Twelve pairs in 24 levels of a Dirac cone, with a repulsion that is offset near the Fermi level

A grain has 24 twofold levels at ε₁, …, ε₂₄ = 0, 0.5, 1, 1.6, 2.2, 2.9, 3.5, 4.3, 5.2, 6.1, 7.3, 9.1, 13.9, 15.7, 16.9, 17.8, 18.7, 19.5, 20.1, 20.8, 21.4, 22, 22.5, 23. With b_i† creating a pair in level i and n_i = b_i†b_i = 0 or 1, H = Σ 2ε_i n_i − Σ G_ij b_i†b_j, where G_ij = 0 if both i and j lie in 11…14, and −0.4 otherwise. Bound the lowest energy E of 24 electrons that are all paired (2,704,156 states).

Bounds are rounded outwards (lower ones down, upper ones up). Gaps come from the printed numbers.

The best single filling of twelve levels gives E ≤ 87.4 + 4 = 91.4. Second-order perturbation theory lowers that by 0.4²/15.2 + 0.4²/16 + 0.4²/17 + 0.4²/17.8 + … (140 terms) ≈ 0.743, to 90.657, which the bounds below show to be under E. ⟨H⟩ is linear in the positive matrix P_ij = ⟨b_i†b_j⟩ of trace 12, and a single pair's energies are ≥ 0.16, 1.20, 2.24, 3.45, …, so E ≥ 12·0.16 = 1.92. Yang's cap of 12·13/24 = 13/2 on P's eigenvalues gives E ≥ (13/2)·0.16 + (11/2)·1.20 ≥ 7.64.

Projected BCS gives E ≤ 90.842, a gain of 0.558 on the single filling, and gaps are shares of that. Minimizing ⟨H⟩ under more and more conditions that every state obeys (⪰ 0 marks a Gram matrix) gives lower bounds:
(1) P ⪰ 0, ⟨n_i⟩ ≤ 1 and Σ⟨n_i⟩ = 12 (300 moments, 80 ms): E ≥ 85.685, gap 924%. This optimum has |P(11,12)| = 0.99, above √((1 − ⟨n₁₁⟩)(1 − ⟨n₁₂⟩)) = √((1 − 1.00)(1 − 0.99)), which (2) forbids.
(2) Holes, ⟨b_i b_j†⟩ ⪰ 0 (300 moments, 90 ms): E ≥ 90.809, gap 5.9%.
(3) Positive density matrices for all 276 sets of two levels (576 moments, 0.7 s): E ≥ 90.809, no gain to these digits.
(4) ⟨n_i n_j⟩ ⪰ 0 and Σ_j ⟨n_i n_j⟩ = 12⟨n_i⟩ (576 moments, 0.6 s): E ≥ 90.809, no gain to these digits.
(5) The 48 matrices ⟨m b_i†b_j + (1 − m) b_j b_i†⟩ ⪰ 0, with m = n_k or 1 − n_k and i, j ≠ k (576 moments, 2 s): E ≥ 90.809, no gain to these digits.
At (5), dropping (2) gives 90.788, (3) gives 90.809 and (4) gives 90.809.

Some of the moments at some of these optima (uncertified), beside the trial states':
optimum | (1) | (2) | (4) | projected BCS
⟨n₁⟩ | 1.00 | 1.00 | 1.00 | 1.00
⟨n₉⟩ | 1.00 | 1.00 | 1.00 | 1.00
⟨n₁₀⟩ | 1.00 | 1.00 | 1.00 | 1.00
⟨n₁₁⟩ | 1.00 | 1.00 | 1.00 | 1.00
⟨n₁₂⟩ | 0.99 | 1.00 | 1.00 | 1.00
⟨n₁₃⟩ | 0.01 | 0.003 | 0.003 | 0.002
⟨n₁₄⟩ | 0.004 | 0.002 | 0.002 | 0.001
⟨n₁₅⟩ | 0.00 | 0.002 | 0.002 | 0.002
⟨n₁₆⟩ | 0.00 | 0.002 | 0.002 | 0.002
⟨n₂₄⟩ | 0.00 | 0.0009 | 0.0009 | 0.0009
P(12,1) | −0.20 | 0.001 | 0.001 | 0.001
P(12,11) | 0.99 | 0.002 | 0.002 | 0.001
P(12,13) | 0.08 | 0.01 | 0.01 | −0.01
P(12,14) | 0.06 | 0.01 | 0.01 | −0.01
P(12,24) | 0.00 | −0.01 | −0.01 | −0.01
P's top eigenvalue | 2.46 | 1.03 | 1.03 | 1.03

In all, E is 90.809 to 90.842, with the lower bound from step (2), whose own certificate isn't printed. Other sectors are bounded by separate runs of step (5) and of the trial states. A single electron added to level 13 blocks it and brings ε = 13.9, for an energy of 104.765 to 104.784, while 12 pairs have 90.809 to 90.842 and 13 have 118.571 to 118.608. The first minus the mean of the other two, an odd–even difference, is 0.040 to 0.094, so an unpaired electron in this level costs energy.